# A lower bound from sets of anticommuting Pauli strings: one N–H σ bond and one lone pair of ammonia oxide with its N–H3, N–H4 and N–H5 bonds stretched to 1.20 Å

Ammonia oxide (H₃NO, SMILES [NH3+][O-]), with its N–H3, N–H4 and N–H5 bonds stretched from 1.04 to 1.20 Å. We keep 4 electrons in 3 atom-centred combinations of RHF/6-31G* orbitals, and freeze the other 14. They are 1 = sp(N→H5), 2 = s(H5), 3 = p(O). Only the Coulomb integrals (pp|qq) are kept, and the mean field of the others is included in h.

H = Σ h_pq E_pq + ½ Σ (pq|rs) (E_pq E_rs − δ_qr E_ps), where E_pq = a†_p↑ a_q↑ + a†_p↓ a_q↓. It is defined by these rounded integrals, in units of 5 millihartree, with h_pq = h_qp and (pq|rs) = (qp|rs) = (rs|pq). Any others are zero.
h11 = −392, h22 = −289, h33 = −348, h12 = −64, h13 = −10, h23 = 1
(11|11) = 180, (11|22) = 95, (11|33) = 69, (22|22) = 150, (22|33) = 49, (33|33) = 148

Proved bounds are rounded outwards, and the gaps between them come from the printed numbers. Means, estimates and other approximate numbers below are rounded one at a time, so a list of them can miss its exact total in the last digit, and one that shows as zero may just be small. The bounds and gains that are used to compare choices come from unrounded coefficients, so a proof with rounded ones can differ from them. Choices that are combined are tuned again together, so their gains do not simply add.

The aim is to bound the lowest energy E with two up and two down electrons from below, mainly by using which terms of H anticommute.

## Pauli strings

Give each spin orbital a qubit, and write a string as its 3 up qubits, a dot and its 3 down qubits. The Jordan–Wigner mapping turns an occupation into (1 − Z)/2, and a hop a†_p a_q + a†_q a_p into (XZ…ZX + YZ…ZY)/2, running from p to q. With fixed numbers of up and down electrons, exchanging X and Y in a half that has an even number of each, as all of ours do, leaves a string's mean unchanged, and so does exchanging the two halves, in a ground state that is even or odd under reversing all spins. So we may add up the coefficients of such equivalent strings, and later use whichever of them is convenient. Then E is the mean, in that ground state, of
−696.5 + 138 ZII·III + 70 IZI·III + 156 IIZ·III + 47.5 ZZI·III + 34.5 ZIZ·III + 45 ZII·ZII + 47.5 ZII·IZI + 34.5 ZII·IIZ + 24.5 IZZ·III + 37.5 IZI·IZI + 24.5 IZI·IIZ + 37 IIZ·IIZ − 128 XXI·III − 20 XZX·III + 2 IXX·III

Each string P has P² = 1, so 1 ± P = (1 ± P)²/2 is a square. Bounding every string by itself gives E ≥ −696.5 − 846.5 = −1543.

## A trial state

H is small enough to diagonalize numerically, so we use the ground state and its energy to choose a short trial state, allowing up to nine configurations and 36 determinants in all. For an upper bound, mix these configurations, where |↑↓2⟩ means a†_1↑ a†_2↓ a†_3↑ a†_3↓ acting on the vacuum, and so on:
φ1 = |↑↓2⟩ − |↓↑2⟩
φ2 = |202⟩
φ3 = |022⟩
φ4 = |2↑↓⟩ − |2↓↑⟩
φ5 = |↑2↓⟩ − |↓2↑⟩
The determinant |↑↓2⟩ has the energy −392 − 289 − 2·348 + 148 + 95 + 2·69 + 2·49 = −898. By the Slater–Condon rules, the lower triangle of ⟨φi|H + 898|φj⟩ is
φ1: 0
φ2: −128, 22
φ3: −128, 0, 118
φ4: 20, 2, 0, 68
φ5: −2, 0, −20, 128, 174
Take ψ = 49 φ1 + 50 φ2 + 29 φ3 − 6 φ4 + 4 φ5. Then ⟨ψ|H + 898|ψ⟩ = −856034 and ⟨ψ|ψ⟩ = 8247, so E ≤ −898 − 856034/8247 ≤ −1001.79.

## Using the numbers of electrons

A term c P wastes |c| + c ⟨P⟩, which we work out, like the later slacks and sums of squares, from unrounded means. In ψ, the strings with only Z waste about 514.3, and the others waste 26.9. But the numbers of electrons are fixed, so
M↑ = 1 + ZII·III + IZI·III + IIZ·III
is zero. So we can add ½ (M B + B M) for any B, which is the product M B without the pairs of strings that anticommute. Each string in B adds its coefficient to all its products with a single Z, so it can reduce several of them at once. We can also subtract a product (1 ± P)(1 ± P′) of commuting strings, which is a square, and wastes little if one factor nearly vanishes in ψ. We let B have a constant, each single Z and each hop with a nonzero (pq|rr), and allow every product in which P and P′ are single Z, or are ZZ that share a Z. We expect good multiples to cancel the strings whose signs are wrong for ψ, and to leave large ones with the right sign, as the next step will need those. To find the multiples, we don't use ψ, but look ahead, and tune them for a high bound together with sets of anticommuting strings of any size, with a small penalty on the products. We keep those multiples throughout, though others may suit single strings or pairs better. With multiples that were tuned numerically, together with anticommuting sets, adding
M↑ (−69.5 − 26.75 ZII·III − 9.5 IZI·III − 7.75 IIZ·III − 33.25 III·ZII − 14.25 III·IZI − 10.25 III·IIZ)
and subtracting
11.75(1 − IZI·III)(1 − III·IZI) + 26.75(1 + IIZ·III)(1 + III·IIZ)
leaves the constant −848.5 and these strings.

| string | coefficient | mean in ψ |
| --- | --- | --- |
| ZII·III | 8.5 | −0.21 |
| IZI·III | 0.25 | 0.20 |
| IIZ·III | 15 | −0.99 |
| ZZI·III | 11.25 | −0.99 |
| ZII·ZII | 11.75 | −0.17 |
| ZII·IIZ | −9 | 0.21 |
| IZZ·III | 7.25 | −0.21 |
| IZI·IZI | 11.5 | −0.18 |
| XXI·III | −128 | 0.94 |
| XZX·III | −20 | 0.10 |
| IXX·III | 2 | −0.12 |

The products waste about 5.0. Now the strings with only Z waste about 39.4 and the others 26.9, and bounding each by itself gives E ≥ −848.5 − 224.5 = −1073.

## Pairs of anticommuting strings

Two strings anticommute when the number of places at which they have different letters, neither of them I, is odd. If all the strings in A = Σ c P anticommute with each other, their cross terms cancel and A² = Σ c². So for any r ≥ √(Σ c²), r + A ≥ (r + A)²/2r ≥ 0, and the whole set costs r in place of Σ |c|. We take r to be that root, rounded up. A small term x that joins a large term z then adds only about x²/2z. So we expect a string whose mean is small to do best with a partner that is large and already has the right sign. A large string can be divided among several sets, and it is best divided in proportion to the sizes of its partners.

Searching numerically through the 20 inequivalent pairs for the best bound, and then dropping any that add little, gives these.

| set | r | slack in ψ |
| --- | --- | --- |
| 8.5 ZII·III − 18.7 XXI·III | 20.55 | 1.10 |
| 11.75 ZII·ZII − 26 XXI·III | 28.54 | 1.96 |
| −9 ZII·IIZ − 19.8 XXI·III | 21.75 | 1.20 |
| 7.25 IZZ·III − 16 XXI·III | 17.57 | 0.93 |
| 11.5 IZI·IZI − 25.3 XXI·III | 27.8 | 1.81 |
| 15 IIZ·III − 6.8 XZX·III | 16.47 | 0.98 |
| 11.25 ZZI·III − 5.1 XZX·III | 12.36 | 0.74 |
| −17.8 XXI·III − 8.1 XZX·III | 19.56 | 1.94 |
| −4.4 XXI·III + 2 IYY·III | 4.84 | 0.44 |

That leaves, outside any set,
0.25 IZI·III
whose sizes add up to 0.25, with a slack of about 0.30 in ψ.
Hence E ≥ −848.5 − 20.55 − 28.54 − 21.75 − 17.57 − 27.8 − 16.47 − 12.36 − 19.56 − 4.84 − 0.25 = −1018.19.

## Larger sets

The same square shows that the means of anticommuting strings obey the uncertainty relation Σ ⟨P⟩² ≤ 1. The bound above, with its best shares, would be reached if each string had the mean −c/r of its set, or ±1 outside any set. A larger set can help only if those means break the relation. Repeat the numerical search, with sets of any size. Its result includes five larger sets. The table has the three with the largest r, and for comparison four random sets, cut to their three largest strings. The last column is what each would add alone to the pairs' bound (computed, not proved).

| source | strings | means that reach the bound | their sum of squares | the same sum in ψ | gain |
| --- | --- | --- | --- | --- | --- |
| the search | ZII·ZII, XXI·III, XZX·III | −0.41, 0.91, 0.41 | 1.17 | 0.93 | 2.6 |
| the search | IZI·IZI, XXI·III, IYY·III | −0.41, 0.91, −0.41 | 1.17 | 0.94 | 0.7 |
| the search | ZII·IIZ, XXI·III, XZX·III | 0.41, 0.91, 0.41 | 1.17 | 0.94 | 2.2 |
| random | ZII·III, XXI·III, XZX·III | −0.41, 0.91, 0.41 | 1.17 | 0.95 | 2.2 |
| random | IZI·III, XXI·III, IYY·III | −1.00, 0.91, −0.41 | 2.00 | 0.95 | 0.2 |
| random | ZZI·III, XZX·III, IXX·III | −0.91, 0.41, −0.41 | 1.17 | 1.00 | 0.7 |
| random | ZII·IIZ, III·XZX, III·IXX | 0.41, 0.41, −0.41 | 0.51 | 0.07 | 0.0 |

In full, that search gives these sets.

| set | r | slack in ψ |
| --- | --- | --- |
| 8.5 ZII·III − 23.3 XXI·III − 4.7 XZX·III | 25.25 | 0.99 |
| 11.75 ZII·ZII − 32.2 XXI·III − 6.4 XZX·III | 34.87 | 1.79 |
| −9 ZII·IIZ − 24.6 XXI·III − 4.9 XZX·III | 26.65 | 1.08 |
| 7.25 IZZ·III − 19.9 XXI·III − 4 XZX·III | 21.56 | 0.84 |
| 11.5 IZI·IZI − 28 XXI·III + 2 IYY·III | 30.34 | 1.56 |

That leaves, outside any set,
0.25 IZI·III + 15 IIZ·III + 11.25 ZZI·III
whose sizes add up to 26.5, with a slack of about 0.63 in ψ.
Hence E ≥ −848.5 − 25.25 − 34.87 − 26.65 − 21.56 − 30.34 − 26.5 = −1013.67.

## Result

So −1013.67 ≤ E ≤ −1001.79 is proved for this Hamiltonian. The window is 11.88 wide (about 59 millihartree). Diagonalizing in floating point gives E ≈ −1001.81, which isn't part of the proof.

# The same method for one C–O π bond and one lone pair of the anion [O-]CCCl with its C2–C3 bond stretched to 3.25 Å

The anion C₂H₄ClO⁻ (SMILES [O-]CCCl, with its heavy atoms numbered from the left), with its C2–C3 bond stretched from 1.55 to 3.25 Å. Bond lengths in Å: O–C2 1.30. We keep 4 electrons in 3 localized RHF/6-31G orbitals, and freeze the other 38. Filled in the mean field: 1 = sp(C3), 2 = π(O–C2). Empty: 3 = π*(O–C2). Only the repulsion integrals that round to at least 20 millihartree in size are kept, and the mean field of the others is included in h.

H = Σ h_pq E_pq + ½ Σ (pq|rs) (E_pq E_rs − δ_qr E_ps), where E_pq = a†_p↑ a_q↑ + a†_p↓ a_q↓. It is defined by these rounded integrals, in units of 10 millihartree, with h_pq = h_qp and (pq|rs) = (qp|rs) = (rs|pq). Any others are zero.
h11 = −107, h22 = −127, h33 = −94, h12 = −1, h13 = 1, h23 = −4
(11|11) = 57, (11|22) = 19, (11|33) = 23, (22|22) = 57, (22|33) = 49, (33|33) = 52
(13|13) = 4, (23|23) = 16
(11|13) = 8, (11|23) = −3, (22|12) = −2, (22|13) = −6, (22|23) = 10, (33|13) = −6, (33|23) = −2
(12|23) = −3

The aim is to bound the lowest energy E with two up and two down electrons from below, mainly by using which terms of H anticommute.

## Pauli strings

Give each spin orbital a qubit, and write a string as its 3 up qubits, a dot and its 3 down qubits. With fixed numbers of up and down electrons, exchanging X and Y in a half that has an even number of each, as all of ours do, leaves a string's mean unchanged, and so does exchanging the two halves, in a ground state that is even or odd under reversing all spins. So we may add up the coefficients of such equivalent strings, and later use whichever of them is convenient. Then E is the mean, in that ground state, of
−205.5 + 38.5 ZII·III + 38.5 IZI·III + 6 IIZ·III + 9.5 ZZI·III + 9.5 ZIZ·III + 14.25 ZII·ZII + 9.5 ZII·IZI + 11.5 ZII·IIZ + 16.5 IZZ·III + 14.25 IZI·IZI + 24.5 IZI·IIZ + 13 IIZ·IIZ − 4 XXI·III + 2 XXI·IZI + 3 XIX·III − 5 XZX·III − 8 XZX·ZII + 6 XZX·IZI + 6 XZX·IIZ − 6 IXX·III + 3 ZXX·III + 3 IXX·ZII − 10 IXX·IZI + 2 IXX·IIZ − 6 XXI·IXX + 4 XZX·XZX + 16 IXX·IXX

Bounding every string by itself gives E ≥ −205.5 − 289.5 = −495.

## A trial state

H is small enough to diagonalize numerically, so we use the ground state and its energy to choose a short trial state, allowing up to nine configurations and 36 determinants in all. For an upper bound, mix these configurations, where |2↑↓⟩ means a†_1↑ a†_1↓ a†_2↑ a†_3↓ acting on the vacuum, and so on:
φ1 = |220⟩
φ2 = |202⟩
φ3 = |2↑↓⟩ − |2↓↑⟩
The determinant |220⟩ has the energy −2·107 − 2·127 + 57 + 57 + 4·19 = −278. By the Slater–Condon rules, the lower triangle of ⟨φi|H + 278|φj⟩ is
φ1: 0
φ2: 16, 69
φ3: 0, −24, 90
Take ψ = 20 φ1 − 5 φ2 − φ3. Then ⟨ψ|H + 278|ψ⟩ = −1625 and ⟨ψ|ψ⟩ = 427, so E ≤ −278 − 1625/427 ≤ −281.80.

## Using the numbers of electrons

A term c P wastes |c| + c ⟨P⟩, which we work out, like the later slacks and sums of squares, from unrounded means. In ψ, the strings with only Z waste about 137.2, and the others waste 76.0. But the numbers of electrons are fixed, so
M↑ = 1 + ZII·III + IZI·III + IIZ·III
is zero. So we can add ½ (M B + B M) for any B, which is the product M B without the pairs of strings that anticommute. With multiples that were tuned numerically, together with anticommuting sets, adding
M↑ (−15.5 − 4.75 ZII·III − 4.75 IZI·III − 1.5 IIZ·III − 13.75 III·ZII − 14.25 III·IZI − 0.75 XZX·III + 5.75 III·XZX − 0.75 III·IXX)
and subtracting
0.5(1 + ZII·III)(1 + III·ZII) + 3.5(1 + ZII·III)(1 − III·IIZ) + 3.75(1 − IIZ·III)(1 − III·IIZ) + 10.25(1 + IZZ·III)(1 + IZI·IIZ)
leaves the constant −250 and these strings.

| string | coefficient | mean in ψ |
| --- | --- | --- |
| IZI·III | 4 | −0.88 |
| ZIZ·III | 3.25 | −0.88 |
| ZII·IZI | −18.5 | 0.88 |
| ZII·IIZ | 1.25 | −0.88 |
| IIZ·IIZ | −1 | 0.99 |
| XXI·III | −4 | 0.00 |
| XXI·IZI | 2 | 0.00 |
| XIX·III | 2.25 | 0.00 |
| XZX·ZII | −2.25 | 0.00 |
| XZX·IZI | 11.75 | 0.00 |
| XZX·IIZ | 11.75 | 0.00 |
| IXX·III | −6.75 | −0.07 |
| ZXX·III | 3 | 0.07 |
| IXX·ZII | 2.25 | 0.07 |
| IXX·IZI | −10.75 | 0.12 |
| IXX·IIZ | 1.25 | −0.12 |
| XXI·IXX | −6 | 0.00 |
| XZX·XZX | 4 | 0.00 |
| IXX·IXX | 16 | −0.46 |

The products waste about 0.9. Now the strings with only Z waste about 3.3 and the others 76.0, and bounding each by itself gives E ≥ −250 − 112 = −362.

## Pairs of anticommuting strings

Searching numerically through the 135 inequivalent pairs for the best bound, and then dropping any that add little, gives these.

| set | r | slack in ψ |
| --- | --- | --- |
| −2.2 ZII·IZI + 2.25 YIY·III | 3.15 | 1.22 |
| −2.2 ZII·IZI − 2.25 XZX·ZII | 3.15 | 1.22 |
| −11.2 ZII·IZI + 11.75 XZX·IZI | 16.24 | 6.40 |
| −2.7 XXI·III + 2.6 XZX·IIZ | 3.75 | 3.75 |
| 4 IZI·III − 3.2 IYY·III | 5.13 | 1.84 |
| 2 XXI·IZI − 2.5 IYY·IZI | 3.21 | 2.92 |
| −1.3 XXI·III + 1.25 IYY·IIZ | 1.81 | 1.66 |
| 2.2 IIZ·XZX + 2.25 ZII·IXX | 3.15 | 3.31 |
| −3.55 IXX·III − 4.45 IZI·IXX | 5.7 | 5.43 |
| 3 ZYY·III − 3.8 IZI·IXX | 4.85 | 4.62 |
| 3.75 XZX·IIZ + 4 XZX·XZX | 5.49 | 5.49 |
| −2.9 ZII·IZI + 3 IYY·IXX | 4.18 | 0.24 |
| 3.2 XZX·IIZ + 3.3 IYY·IXX | 4.6 | 3.07 |
| 3.25 ZIZ·III + 3.4 IYY·IYY | 4.71 | 0.28 |
| −6 IYY·XXI + 6.3 IYY·IYY | 8.7 | 5.78 |

That leaves, outside any set,
1.25 ZII·IIZ − IIZ·IIZ
whose sizes add up to 2.25, with a slack of about 0.16 in ψ.
Hence E ≥ −250 − 3.15 − 3.15 − 16.24 − 3.75 − 5.13 − 3.21 − 1.81 − 3.15 − 5.7 − 4.85 − 5.49 − 4.18 − 4.6 − 4.71 − 8.7 − 2.25 = −330.07.

## Larger sets

Repeat the numerical search, with sets of any size. Its result includes eight larger sets. The table has the three with the largest r, and for comparison four random sets, cut to their three largest strings. The last column is what each would add alone to the pairs' bound (computed, not proved).

| source | strings | means that reach the bound | their sum of squares | the same sum in ψ | gain |
| --- | --- | --- | --- | --- | --- |
| the search | ZII·IZI, XXI·III, XZX·IZI, IZI·XXI, IZI·IYY, IYY·YYI, IYY·IXX | 0.69, 0.72, −0.72, −0.62, 0.78, 0.69, −0.72 | 3.52 | 1.00 | 16.0 |
| the search | ZII·IZI, XXI·IZI, XZX·IIZ, III·IXX, XZX·XZX, IXX·YYI | 0.69, −0.62, −0.69, 0.62, −0.72, 0.69 | 2.73 | 0.78 | 5.2 |
| the search | IZI·III, XXI·III, IYY·IZI, IYY·XXI, IYY·IYY | −0.78, 0.72, 0.78, 0.69, −0.72 | 2.74 | 1.00 | 5.6 |
| random | ZII·IZI, XZX·IIZ, IYY·IXX | 0.69, −0.69, −0.72 | 1.48 | 0.99 | 2.2 |
| random | ZII·IZI, IZI·IXX, IYY·XXI | 0.69, 0.78, 0.69 | 1.57 | 0.78 | 1.4 |
| random | XIX·III, IIZ·XZX, ZII·IXX | −0.72, −0.69, −0.72 | 1.52 | 0.00 | 0.9 |
| random | IXX·IZI, IYY·XXI, IXX·IYY | 0.78, 0.69, −0.72 | 1.61 | 0.23 | 2.5 |

In full, that search gives these sets.

| set | r | slack in ψ |
| --- | --- | --- |
| −2.5 ZII·IZI + 0.3 XXI·IZI + 2.3 XZX·IIZ + 3 III·ZXX + XZX·YZY − 0.6 IXX·XXI | 4.69 | 2.71 |
| −5.6 ZII·IZI + 0.6 XXI·IZI + 5.15 XZX·IIZ − 6.75 III·IXX + 2.2 XZX·XZX − 1.3 IXX·YYI | 10.51 | 6.07 |
| −IIZ·IIZ + 2.25 XIX·III − 1.4 IYY·IZI + 2 IIZ·XZX + 2.25 ZII·IXX − 0.5 YYI·IXX − 0.5 IYY·YYI | 4.2 | 3.20 |
| −2.1 ZII·IZI + 0.2 XXI·IZI − 2.25 XZX·ZII − 0.5 III·XXI + 1.25 IIZ·IYY + 0.8 XZX·XZX + 1.9 IXX·IYY | 3.95 | 1.08 |
| −8.3 ZII·IZI − 1.8 XXI·III + 8.95 XZX·IZI + 0.9 IZI·XXI − 4.95 IZI·IYY − 2 IYY·YYI + 7.4 IYY·IXX | 15.38 | 4.08 |
| 1.25 ZII·IIZ − 0.6 XXI·III + 2.3 XZX·IIZ + 2.8 IZI·XZX − 1.5 IZI·IXX + 2.3 IYY·IYY | 4.76 | 2.42 |
| 4 IZI·III − 0.6 XXI·III − 1.6 IYY·IZI − 0.6 IYY·XXI + 2.4 IYY·IYY | 5.01 | 0.20 |
| 3.25 ZIZ·III − 0.5 XXI·III − 1.3 IYY·IZI − 0.5 IYY·XXI + 2 IYY·IYY | 4.1 | 0.17 |

Hence E ≥ −250 − 4.69 − 10.51 − 4.2 − 3.95 − 15.38 − 4.76 − 5.01 − 4.1 = −302.6.

## Result

So −302.60 ≤ E ≤ −281.80 is proved for this Hamiltonian. The window is 20.80 wide (about 208 millihartree). Diagonalizing in floating point gives E ≈ −281.98, which isn't part of the proof.